One electron in FH₄¹²⁺, with neighbouring nuclei 0.8 bohr apart

Nuclei of charges 9, 1, 1, 1 and 1 are fixed at the apex and then round the base of a square pyramid with all edges 0.8 bohr. In atomic units and in the continuum, an electron has h = −∇²/2 − Σ Zₖ/rₖ. Bound its lowest level E.

Final and intermediate bounds are rounded outwards (lower ones down, upper ones up), with their coefficients rounded in the safe direction and distances between nuclei down. Gaps come from the printed bounds.

1. The united atom. With kinetic shares 9/13, 1/13, 1/13, 1/13, 1/13, h is an average of atoms of charge 13, so E ≥ −13²/2 = −84.5.

2. A ball around each nucleus. For any vector field F, −∇² ≥ div F − F². Take F outward, of size Z(1 − x²) with x = r/a, in disjoint balls of radius a, and zero outside. In a ball that leaves the potential −W, with W ≤ Z²(1 − x²)²/2 + 2Zx/a + Σ Zₖ/(dₖ − ax), summed over the other nuclei at distances dₖ. That sum is convex, so it lies below its chord. The resulting quartic is convex for x ≥ 0.6, and below that x² − x⁴/2 ≥ 0.82x². Outside the balls the attraction is harmonic, so it peaks on a surface, where it's below W. Hence E ≥ −max W.
Nucleus 1, a = 0.56: the chord runs from 4/0.8 = 5 to 4/0.24 ≤ 16.67, so
W ≤ 45.5 + 43.82x − 81x² + 81x⁴/2 ≤ max(45.5 + 43.82²/(4·66.42), 48.82) ≤ 52.73.
Nuclei 2, 3, 4 and 5, a = 0.24: the chord runs from 11/0.8 + 1/1.131 ≤ 14.64 to 11/0.56 + 1/0.891 ≤ 20.77, so
W ≤ 15.14 + 14.47x − x² + x⁴/2 ≤ max(15.14 + 0.6·14.47 − 0.36·0.82, 29.11) = 29.11.
So E ≥ −52.73.

3. A trial state. Put e^(−s) at nucleus 1, with s = 9r. Its kinetic energy is (1/2)·9², and its potential is 9·v(s), with v = 1/s − (1/s + 1)e^(−2s).
Charge 9 at the centre: v = 1.
Charge 4 at distance 0.8: s = 7.2 and v ≥ 0.13888.
So E ≤ (1/2)·9² − 9·(9 + 4·0.13888) ≤ −45.49.

Result: −52.73 ≤ E ≤ −45.49. Relative to the trial state's total binding, 45.49, the gaps are 85.8% (united atom) and 15.9% (balls). The nuclei repel by 40/0.8 + 2/(0.8√2) ≥ 51.76, so the total is at least −0.97, above the −81/2 of separated nuclei.

Second case. Nuclei of charges 9, 1, 1, 1 and 1 are fixed at the apex and then round the base of a square pyramid with all edges 1.2 bohr.

1. The united atom. As in the last case.

2. A ball around each nucleus.
Nucleus 1, a = 0.84: the chord runs from 4/1.2 ≤ 3.334 to 4/0.36 ≤ 11.12, so
W ≤ 43.834 + 29.22x − 81x² + 81x⁴/2 ≤ max(43.834 + 29.22²/(4·66.42), 32.554) ≤ 47.05.
Nuclei 2, 3, 4 and 5, a = 0.36: the chord runs from 11/1.2 + 1/1.697 ≤ 9.756 to 11/0.84 + 1/1.337 ≤ 13.85, so
W ≤ 10.256 + 9.650x − x² + x⁴/2 ≤ max(10.256 + 0.6·9.650 − 0.36·0.82, 19.406) ≤ 19.41.
So E ≥ −47.05.

3. A trial state. Put e^(−s) at nucleus 1, with s = 9r. Its kinetic energy is (1/2)·9², and its potential is 9·v(s), with v = 1/s − (1/s + 1)e^(−2s).
Charge 9 at the centre: v = 1.
Charge 4 at distance 1.2: s = 10.8 and v ≥ 0.092592.
So E ≤ (1/2)·9² − 9·(9 + 4·0.092592) ≤ −43.83.

Result: −47.05 ≤ E ≤ −43.83. Relative to the trial state's total binding, 43.83, the gaps are 92.8% (united atom) and 7.3% (balls). The nuclei repel by 40/1.2 + 2/(1.2√2) ≥ 34.51, so the total is at least −12.54, above the −81/2 of separated nuclei.

Third case. Nuclei of charges 9, 1, 1, 1 and 1 are fixed at the apex and then round the base of a square pyramid with all edges 2 bohr.

1. The united atom. As in the last case.

2. A ball around each nucleus.
Nucleus 1, a = 1.4: the chord runs from 4/2 = 2 to 4/0.6 ≤ 6.667, so
W ≤ 42.5 + 17.53x − 81x² + 81x⁴/2 ≤ max(42.5 + 17.53²/(4·66.42), 19.53) ≤ 43.66.
Nuclei 2, 3, 4 and 5, a = 0.6: the chord runs from 11/2 + 1/2.828 ≤ 5.854 to 11/1.4 + 1/2.228 ≤ 8.306, so
W ≤ 6.354 + 5.786x − x² + x⁴/2 ≤ max(6.354 + 0.6·5.786 − 0.36·0.82, 11.64) = 11.64.
So E ≥ −43.66.

3. A trial state. Put e^(−s) at nucleus 1, with s = 9r. Its kinetic energy is (1/2)·9², and its potential is 9·v(s), with v = 1/s − (1/s + 1)e^(−2s).
Charge 9 at the centre: v = 1.
Charge 4 at distance 2: s = 18 and v ≥ 0.055555.
So E ≤ (1/2)·9² − 9·(9 + 4·0.055555) ≤ −42.49.

Result: −43.66 ≤ E ≤ −42.49. Relative to the trial state's total binding, 42.49, the gaps are 98.9% (united atom) and 2.8% (balls). The nuclei repel by 40/2 + 2/(2√2) ≥ 20.70, so the total is at least −22.96, above the −81/2 of separated nuclei.